Confining the equilibrium size of ³Πu in two electrons on two charges 5/4

Two electrons move in the continuum around fixed point charges: X(1) and X(2) are a distance R apart. In atomic units Ĥ = h₁ + h₂ + 1/r₁₂ + C/R, with h = −∇²/2 − (5/4)/r_X(1) − (5/4)/r_X(2). Here C/R is the centres' exact repulsion, so C is 1.5625. The point group is D∞h, of whose rotations about the z axis only multiples of 45° are used to sort the states. E(R) is the lowest level in ³Πu (transforming like x) or ³Φu. Where is its minimum?

Bounds are rounded outwards (lower ones down, upper ones up), and each chord's constant term comes from its rounded slope. Gaps and the percentage come from the printed numbers, and the gaps are rounded up.

At each size, h is replaced by certified lower bounds on its levels, and 1/r₁₂ by the smaller (Q r₁₂ Q)⁻¹ on a set Q of orbital pairs. That is Bazley's lower bound on E, and it also gives a ρ below the next level. A normalized ψ of K correlated Gaussians gives the upper bound λ, with residual r = (Ĥ − λ)ψ. For a shift c that makes Ĥ + c positive, (Ĥ − E)(Ĥ − ρ)/(Ĥ + c) ≥ 0. This weighted form of Temple's inequality puts E within the gap μ(ρ + c)/(ρ − λ) of λ, for a certified μ ≥ ⟨r|(Ĥ + c)⁻¹|r⟩, rounded up far enough to cover the rounding of λ. An uncertified scan with a small basis locates the well and guides the choice of sizes. At R = 2, where ρ = −0.922 and c = 4.519:

K | λ | weighted gap
8 | −1.0510 | 0.00481·3.597/0.1290 ≤ 0.1342
16 | −1.0528 | 0.000714·3.597/0.1308 ≤ 0.0197
32 | −1.05317 | 6.72×10⁻⁵·3.597/0.13117 ≤ 0.00185
64 | −1.053192 | 1.20×10⁻⁵·3.597/0.131192 ≤ 0.000330
128 | −1.0531955 | 2.63×10⁻⁶·3.597/0.1311955 ≤ 0.0000722
256 | −1.0531963 | 6.52×10⁻⁷·3.597/0.1311963 ≤ 0.0000179

The well's lowest upper bound is U = −1.0531963, at R = 2. Other sizes, each with its own c, can do with fewer Gaussians where they lie well above that:

R | Bazley | ρ | K | λ | weighted gap | best lower bound L | seconds
0.6 | −0.1724 | −0.029 | 8 | −0.1681 | 0.00475·6.367/0.1391 ≤ 0.2175 | −0.1724 | 11
1.25 | −0.9675 | −0.827 | 8 | −0.9630 | 0.00359·4.723/0.1360 ≤ 0.1247 | −0.9675 | 9.6
1.7 | −1.0490 | −0.910 | 64 | −1.044423 | 9.97×10⁻⁶·3.671/0.134423 ≤ 0.000273 | −1.044696 | 14
1.89 | −1.0568 | −0.921 | 128 | −1.0521470 | 3.01×10⁻⁶·3.553/0.1311470 ≤ 0.0000816 | −1.0522286 | 28
1.96 | −1.0575 | −0.922 | 256 | −1.0530435 | 7.84×10⁻⁷·3.581/0.1310435 ≤ 0.0000215 | −1.0530650 | 90
1.985 | −1.0576 | −0.922 | 256 | −1.0531671 | 6.83×10⁻⁷·3.591/0.1311671 ≤ 0.0000187 | −1.0531858 | 78
2 | −1.0575 | −0.922 | 256 | −1.0531963 | 6.52×10⁻⁷·3.597/0.1311963 ≤ 0.0000179 | −1.0532142 | 82
2.03 | −1.0575 | −0.924 | 256 | −1.0531595 | 6.55×10⁻⁷·3.607/0.1291595 ≤ 0.0000183 | −1.0531778 | 68
2.06 | −1.0572 | −0.924 | 256 | −1.0530043 | 6.33×10⁻⁷·3.418/0.1290043 ≤ 0.0000168 | −1.0530211 | 74
2.15 | −1.0560 | −0.924 | 128 | −1.0519156 | 2.97×10⁻⁶·3.45/0.1279156 ≤ 0.0000802 | −1.0519958 | 26
2.4 | −1.0495 | −0.921 | 64 | −1.045374 | 1.38×10⁻⁵·3.328/0.124374 ≤ 0.000370 | −1.045744 | 13
3.1 | −1.0204 | −0.916 | 16 | −1.0169 | 0.000833·3.48/0.1009 ≤ 0.0288 | −1.0204 | 11
4.7 | −0.9767 | −0.896 | 8 | −0.9722 | 0.00454·3.472/0.0762 ≤ 0.2069 | −0.9767 | 7.7
7.5 | −0.9688 | −0.897 | 8 | −0.9666 | 0.00231·3.595/0.0696 ≤ 0.1194 | −0.9688 | 8.8
12.5 | −0.9720 | −0.902 | 8 | −0.9703 | 0.00220·3.673/0.0683 ≤ 0.1184 | −0.9720 | 8.2

Scaling lengths by R turns R²Ĥ into a kinetic energy plus R times a fixed potential, so R²E is concave and lies above its chords. Between sizes a and b, R²(E − U) is therefore at least its own chord less |U|(R − a)(b − R). Give each size with L > U the reach w = R√((L − U)/|U|), rounded down. By Cauchy–Schwarz, E stays above U between two sizes whose reaches add up to more than the step between them:

R | L − U | w | w + next w, against the step
0.6 | 0.8807963 | 0.548 | 0.904 > 0.65
1.25 | 0.0856963 | 0.356 | 0.508 > 0.45
1.7 | 0.0085003 | 0.152 | 0.2092 > 0.19
1.89 | 0.0009677 | 0.0572 | 0.079 > 0.07
1.96 | 0.0001313 | 0.0218 | 0.02806 > 0.025
1.985 | 0.0000105 | 0.00626 | —
2 | −0.0000179 | no reach | —
2.03 | 0.0000185 | 0.0085 | 0.035 > 0.03
2.06 | 0.0001752 | 0.0265 | 0.099 > 0.09
2.15 | 0.0012005 | 0.0725 | 0.2735 > 0.25
2.4 | 0.0074523 | 0.201 | 0.748 > 0.7
3.1 | 0.0327963 | 0.547 | 1.807 > 1.6
4.7 | 0.0764963 | 1.26 | 3.38 > 2.8
7.5 | 0.0843963 | 2.12 | 5.59 > 5
12.5 | 0.0811963 | 3.47 | —

For small R, uniting the centres and dropping the electrons' repulsion (1s 2s, charge 5/2) gives E ≥ −3.90625 + 1.5625/R, which is at least −0.79 up to R = 0.5. Its reach there is 0.249, and 0.797 > 0.1 joins it to R = 0.6. Over R ≤ 12.5, then, E is lowest between R = 1.985 and 2.03 (±1.1%), which proves a local minimum. The chords there, rounded down to R²E ≥ 4.1961807 − 4.2045188R and 4.2660498 − 4.2394533R, keep E above −1.053219 and −1.053256, so that minimum is in [−1.053256, −1.0531963]. E is at least −0.9688 at R = 7.5 and down to −0.9703 or less at 12.5, so a barrier separates the well from the latter size. Scaling a trial function of kinetic energy T from its own size a gives E(R) ≤ T(a/R)² + (λ − T)(a/R). That is weakest between R = 7.5 and 12.5, where T = 0.9743 and 0.9759, and keeps E below −0.907 all the way. So the barrier is between 0.0843963 and 0.146256 high. The minimum is at least 0.509244 above separated centres with one 1s electron on a charge 5/4 and one 1s electron on another charge 5/4 (−25/32 − 25/32 = −1.5625). Bazley's bounds alone first exceed U at R = 1.7 and 2.4, going outwards.